A wire with seven sharp bends

A hard-walled strip of width 1 has mitred corners. Its centre line comes from infinity, turns 135° left at A, runs 3, turns 60° right at B, runs 1, turns 90° left at C, runs 3.5, turns 90° right at D, runs 2, turns 30° right at E, runs 1.5, turns 120° left at F, runs 2, turns 120° right at G, and goes on for ever. Bound the eigenvalues λₙ of −∇² below the continuum's edge π².

Bounds are rounded outwards (lower ones down, upper ones up), and the sector's radius is rounded down. Gaps and binding energies come from the printed numbers.

A 45° sector of radius 2.613 fits into the outer corner at A, out to the inner corner. The first zero of J₄ is below 7.589, so λ₁ ≤ (7.589/2.613)² ≤ 8.436, which is already below the edge.

Let the two leads start 1/4 beyond the first and last inner corners. Cut each lead off. A hard wall at the cut raises the levels. A Robin wall with the coefficient κ = √(t − ε), where t is that lead's threshold, can only lower any level that lies below the energy ε. With ε at the edge, finite elements (Lehmann–Goerisch from below, Ritz from above) bracket the count:

lead kept, in widths | Robin levels ≥ | hard levels ≤ | count | time
0 | 6.668, 7.127, 8.581, 8.967, 9.251, 10.83 | 7.366, 7.573, 8.969, 9.192, 9.437, 10.87 | 5 | 0.7 s
1/2 | 6.916, 7.313, 8.700, 8.968, 9.254, 10.82 | 7.042, 7.410, 8.909, 8.981, 9.271, 10.86 | 5 | 0.8 s
3/2 | 6.973, 7.356, 8.773, 8.970, 9.256, 10.41 | 6.981, 7.366, 8.803, 8.973, 9.261, 10.85 | 5 | 0.8 s

Putting ε at each level gives the lower bounds below, and trial tails that decay at the rate κ give the upper ones. Binding is the edge minus the upper bound.

n | κ | lower | upper | binding/edge | gap/binding
1 | 1.7 | 6.9758 | 6.9774 | 29.3% | 0.055%
2 | 1.582 | 7.3585 | 7.3626 | 25.4% | 0.16%
3 | 1.039 | 8.7867 | 8.7886 | 11.0% | 0.18%
4 | 0.9475 | 8.97114 | 8.97138 | 9.10% | 0.027%
5 | 0.7812 | 9.25854 | 9.25893 | 6.19% | 0.064%

So exactly five levels lie below the edge. By the same method, a lone bend has its lowest level in [9.8597, 9.8599] at 30°, [9.7195, 9.7199] at 60°, [9.1690, 9.1702] at 90°, [7.9131, 7.9186] at 120° and [6.9769, 6.9784] at 135°. So by the upper bounds λ₁ binds 1.00 times as strongly as the sharpest bend alone. The table gives the trial probabilities (uncertified).

n | AB | BC | CD | DE | EF | FG | both ends
1 | 50.0% | 0.1% | <0.1% | <0.1% | <0.1% | <0.1% | 49.9%
2 | <0.1% | <0.1% | <0.1% | 0.8% | 22.5% | 54.0% | 22.7%
3 | 0.1% | 0.2% | 2.4% | 6.9% | 29.7% | 27.7% | 33.0%
4 | 13.7% | 36.4% | 44.5% | 2.9% | 0.7% | 0.7% | 1.1%
5 | 2.9% | 5.8% | 44.3% | 41.1% | 1.9% | 2.2% | 1.8%